Two proposed lower bounds for masses 2, 1 and ∞ and charges −1, −3/4 and 12

In the 3D continuum (ħ = 1), three particles with masses 2, 1 and ∞ and charges −1, −3/4 and 12 have
H = p₁²/4 + p₂²/2 + 3/(4r₁₂) − 12/r₁₃ − 9/r₂₃.
E is the bottom of the spectrum, with particle 3 fixed.
Test these claims.
(a) Particle 1 has at least −144, and screens particle 2's attraction from 9 to 33/4, so E ≥ −144 − 1·(33/4)²/2.
(b) In exp(−24r₁₃ − 9r₂₃), H has a mean of −178.617 and a variance of 26.92. The continuum starts at −144, so by Temple's inequality E ≥ −178.617 − 26.92/(178.617 − 144).

Final and intermediate bounds are rounded outwards (lower ones down, upper ones up) unless marked otherwise, with their coefficients rounded in the safe direction and a claim's variance up. The gap comes from the printed bounds.

1. A trial state. Any state's mean energy bounds E from above. Put r₁₂ = x + y, r₁₃ = x + z, r₂₃ = y + z, with volume r₁₂r₁₃r₂₃ dx dy dz. For the weight exp(−αx − βy − γz), let Π = αβγ. In units of 1/Π³, the overlap (the integral of 1) is 2(α + β + γ)(αβ + αγ + βγ) − 4Π, and the integral of 1/r₁₂ is 2α²β² + (α + β + γ)Π. By parts, ψ = e^(−F) has ⟨p²⟩ = ⟨∇²F⟩/2. Take ψ = exp(−7r₁₃ − 5r₂₃/2).
ψ² has (α, β, γ) = (14, 5, 19), Π = 1330 and overlap 2·38·431 − 4·1330 = 27436. 1/r₁₂ gives 2·70² + 50540 = 60340, 1/r₁₃ gives 2·266² + 50540 = 192052 and 1/r₂₃ gives 2·95² + 50540 = 68590.
Then p₁² gives 7·192052 = 1344364 and p₂² gives (5/2)·68590 = 171475. The kinetic energy is (1/4)·1344364 + (1/2)·171475 = 843657/2 and the net attraction is −(3/4)·60340 + 12·192052 + 9·68590 = 2876679.
Multiplying the exponents by λ gives ⟨H⟩ ≤ 15.375λ² − 104.8505λ. At λ ≈ 3.410, E ≤ −104.8505²/(4·15.375) ≤ −178.758.

2. A bound that holds. Without 3/(4r₁₂) the ground state is exp(−24r₁₃ − 9r₂₃), at −144 − 81/2 = −369/2, and the next level is 243/8 higher. The bare ground state has ⟨r₁₂⟩ = 3/48 + 3/18 − (3·24² + 7·24·9 + 3·9²)/(2·33³) ≤ 0.1808, so by Cauchy–Schwarz 3/(4r₁₂) is at least (3/4)/0.1808 times its projector. That lifts this one state and leaves the next level where it is.
E ≥ −369/2 + min((3/4)/0.1808, 243/8) = −81519/452 ≥ −180.352.

3. The claims.
(a) comes to −178.032 (rounded down), and is false: the trial state lies at least 0.726 below it. By Newton's theorem 3/(4r₂₃) is the most that a spherical cloud can repel, so this is an upper bound.
(b) comes to about −179.395, which the bounds here don't decide. The argument fails. Temple needs a lower bound on the second level, and the tail −33/(4r) puts infinitely many levels below −144. Dropping the repulsion proves only that the second level is at least −1233/8.

Result: −180.352 ≤ E ≤ −178.758. The gap is 0.89% of the trial state's total binding, 178.758.